Critical couplings of the finite-range well (1 − r)² in two dimensions, from Birman–Schwinger traces

In the continuum in two dimensions, H = −∇² − g v(r) (ħ = 1, mass ½), with v(r) = (1 − r)² for r < 1 and v = 0 beyond. Bound states with |m| = 1 appear at couplings g₁ < g₂ < …. Bound the first two from the sums Tₙ = Σⱼ gⱼ⁻ⁿ, then repeat for |m| = 2 and for |m| = 3.

Bounds are rounded outwards (lower ones down, upper ones up). Percentages come from the printed numbers.

At zero energy the radial function is r f, with f″ + 3f′/r = −g v f and f(0) = 1. It joins 1/r at r = 1 when the Jost function D(g) = f(1) + f′(1)/2 vanishes. In f = Σ(−g)ⁿfₙ, with f₀ = 1, the step from v fₙ to fₙ₊₁ turns r^p into r^(p+2)/((p + 2)(p + 4)). With D = Σ(−g)ⁿdₙ, so that dₙ₊₁ = ∫₀¹ r v fₙ dr/2:

v f₀ = 1 − 2r + r²
f₁ = r²/8 − 2r³/15 + r⁴/24
d₁ = 1/4 − 1/3 + 1/8 = 1/24 ≈ 0.04166667
v f₁ = r²/8 − 23r³/60 + 13r⁴/30 − 13r⁵/60 + r⁶/24
f₂ = r⁴/192 − 23r⁵/2100 + 13r⁶/1440 − 13r⁷/3780 + r⁸/1920
d₂ = 1/64 − 23/600 + 13/360 − 13/840 + 1/384 = 107/201600 ≈ 0.0005307540
v f₂ = r⁴/192 − 359r⁵/16800 + 3643r⁶/100800 − 2453r⁷/75600 + 1987r⁸/120960 − 271r⁹/60480 + r¹⁰/1920
f₃ = r⁶/9216 − 359r⁷/1058400 + 3643r⁸/8064000 − 223r⁹/680400 + 1987r¹⁰/14515200 − 271r¹¹/8648640 + r¹²/322560
d₃ = 2707/838252800 ≈ 3.229336×10⁻⁶
d₄ ≈ 1.145813×10⁻⁸, d₅ ≈ 2.657949×10⁻¹¹, d₆ ≈ 4.341784×10⁻¹⁴

Decimals are shown rounded, and later steps use unrounded values. D is the determinant Π(1 − g/gⱼ) of a positive kernel, so T₁ = d₁, T₂ = d₁T₁ − 2d₂, and so on by Newton's identities:

T₂ = 1/576 − 107/100800 = 17/25200 ≈ 0.0006746032
T₃ = 17/604800 − 107/4838400 + 2707/279417600 = 17527/1117670400 ≈ 0.00001568173
T₄ ≈ 6.5340521×10⁻⁷ − 3.5804831×10⁻⁷ + 1.3455567×10⁻⁷ − 4.583253×10⁻⁸ ≈ 3.840800×10⁻⁷
T₅ ≈ 9.514193×10⁻⁹, T₆ ≈ 2.363315×10⁻¹⁰

Positivity means Tₙ^(−1/n) < g₁ < Tₙ₋₁/Tₙ. By Bonferroni's inequalities, the first zero of D cut off at order n is a lower bound for odd n and an upper one for even n. A validated node count gives 40.219559 < g₁ < 40.219560, and brackets give each printed bound's relative error, from the middle of that interval.

n | Tₙ^(−1/n) | Tₙ₋₁/Tₙ | zero at order n
1 | 24.0 (40%) | none | 24.0 (40%)
2 | 38.5 (4.3%) | 61.8 (54%) | none
3 | 39.95 (0.67%) | 43.1 (7.2%) | 38.3 (4.8%)
4 | 40.169 (0.13%) | 40.83 (1.5%) | 40.45 (0.57%)
5 | 40.209 (0.026%) | 40.37 (0.37%) | 40.204 (0.039%)
6 | 40.2173 (0.0056%) | 40.258 (0.096%) | 40.22029 (0.0018%)

Four traces also define a 2×2 Ritz problem, (T₁ − gT₂)(T₃ − gT₄) = (T₂ − gT₃)², or g² − 411.4029g + 15040.89 = 0. Its roots G₁ ≈ 40.5585 and G₂ ≈ 370.84 give g₁ ≤ 40.56, 1.8 times closer than T₃/T₄, and g₂ ≤ 371. Taking G₂⁻⁴ ≈ 5.29×10⁻¹¹ out of T₄ raises that trace's bound from 40.1693 to g₁ ≥ 40.1707, which removes 2.8% of its error. Taking G₁⁻² ≈ 0.00060791 out of T₂ gives g₂ ≥ 122, which is 20% below the node count's g₂ ≈ 152.80.

For |m| = 2, the divisor is (p + 2)(p + 6) and D = f(1) + f′(1)/4:
v f₀ = 1 − 2r + r²
f₁ = r²/12 − 2r³/21 + r⁴/32
d₁ = 1/8 − 1/6 + 1/16 = 1/48 ≈ 0.02083333
v f₁ = r²/12 − 11r³/42 + 205r⁴/672 − 53r⁵/336 + r⁶/32
f₂ = r⁴/384 − 11r⁵/1890 + 41r⁶/8064 − 53r⁷/25872 + r⁸/3072
d₂ = 1/192 − 11/840 + 205/16128 − 53/9408 + 1/1024 = 377/2257920 ≈ 0.0001669678
d₃ ≈ 7.207988×10⁻⁷, d₄ ≈ 1.951903×10⁻⁹
T₂ = 1/2304 − 377/1128960 = 113/1128960 ≈ 0.0001000921
T₃ = 113/54190080 − 377/108380160 + 85073/39341998080 = 1513/1967099904 ≈ 7.691526×10⁻⁷
T₄ ≈ 1.6024012×10⁻⁸ − 1.6712164×10⁻⁸ + 1.5016643×10⁻⁸ − 7.807612×10⁻⁹ ≈ 6.520879×10⁻⁹
Then g² − 963.5410g + 98302.38 = 0, so 111.28 ≤ g₁ ≤ 116.0 and, from T₃, 198 ≤ g₂ ≤ 848.

For |m| = 3, the divisor is (p + 2)(p + 8) and D = f(1) + f′(1)/6:
v f₀ = 1 − 2r + r²
f₁ = r²/16 − 2r³/27 + r⁴/40
d₁ = 1/12 − 1/9 + 1/24 = 1/72 ≈ 0.01388889
v f₁ = r²/16 − 43r³/216 + 509r⁴/2160 − 67r⁵/540 + r⁶/40
f₂ = r⁴/640 − 43r⁵/11880 + 509r⁶/155520 − 67r⁷/49140 + r⁸/4480
d₂ = 1/384 − 43/6480 + 509/77760 − 67/22680 + 1/1920 = 11/136080 ≈ 0.00008083480
d₃ = 1291/4803701760, d₄ ≈ 5.846147×10⁻¹⁰
T₂ = 1/5184 − 11/68040 = 17/544320 ≈ 0.00003123163
T₃ = 17/39191040 − 11/9797760 + 1291/1601233920 = 263/2241727488 ≈ 1.173202×10⁻⁷
T₄ ≈ 1.62944773×10⁻⁹ − 2.52460254×10⁻⁹ + 3.73265378×10⁻⁹ − 2.33845885×10⁻⁹ ≈ 4.990401×10⁻¹⁰
Then g² − 1793.289g + 359004.2 = 0, so 211.5 ≤ g₁ ≤ 230 and, from T₃, 306 ≤ g₂ ≤ 1564.

In these two cases node counts give g₁ ≈ 112.16 and 215.69, and g₂ ≈ 271.47 and 421.21, so g₂/g₁ goes from 3.80 to 2.42 and 1.95. Bargmann's 1/T₁ now falls short of g₁ by 57% and 67%, and T₂^(−1/2) by 11% and 17%. These intervals don't order the second |m| = 1 level and the first |m| = 3 level, which the node count puts at g ≈ 152.80 and 215.69.